Bound states of a waveguide junction with three leads

← A →
· ↓ ·

The lettered column is 1 wide, and the row is 2 high. Each arrow continues its row or column to infinity. With hard walls, bound the eigenvalues λₙ of −∇² below the continuum.

Bounds are rounded outwards (lower ones down, upper ones up). Gaps and percentages come from the printed numbers.

The leads are 1 and 2 wide, so the continuum's edge is π²/4 = 2.467401. Cutting off the leads and separating these pieces, with Neumann conditions on all sides that aren't entirely wall, can only lower any level that lies below the edge:

piece | size | hard on | levels/π²
A | 1×2 | top | 0 + (1/4)² = 1/16; too high: 0 + (3/4)² = 9/16

With one value below 1/4, at most one level lies there. Hard walls around A give 5/4, too high to show binding.

Cut each lead off. A hard wall at the cut raises the levels. A Robin wall with the coefficient κ = √(t − ε), where t is that lead's threshold, can only lower any level that lies below the energy ε. With ε at the edge, finite elements (Lehmann–Goerisch from below, Ritz from above) bracket the count:

lead kept, in widths | Robin levels ≥ | hard levels ≤ | count | time
0 | 1.800, 7.543 | 12.35 | 0 to 1 | 0.1 s
1/2 | 2.320, 3.554 | 3.299 | 0 to 1 | 0.2 s
3/2 | 2.394, 2.668 | 2.537 | 0 to 1 | 0.2 s

Putting ε at the level gives the lower bound below, and trial tails that decay at the rate κ give the upper one. Binding is the edge minus the upper bound.

n | widest lead's κ | lower | upper | binding/edge | gap/binding
1 | 0.1992 | 2.42766 | 2.42771 | 1.61% | 0.13%

So exactly one level lies below the edge, and the hard walls miss it.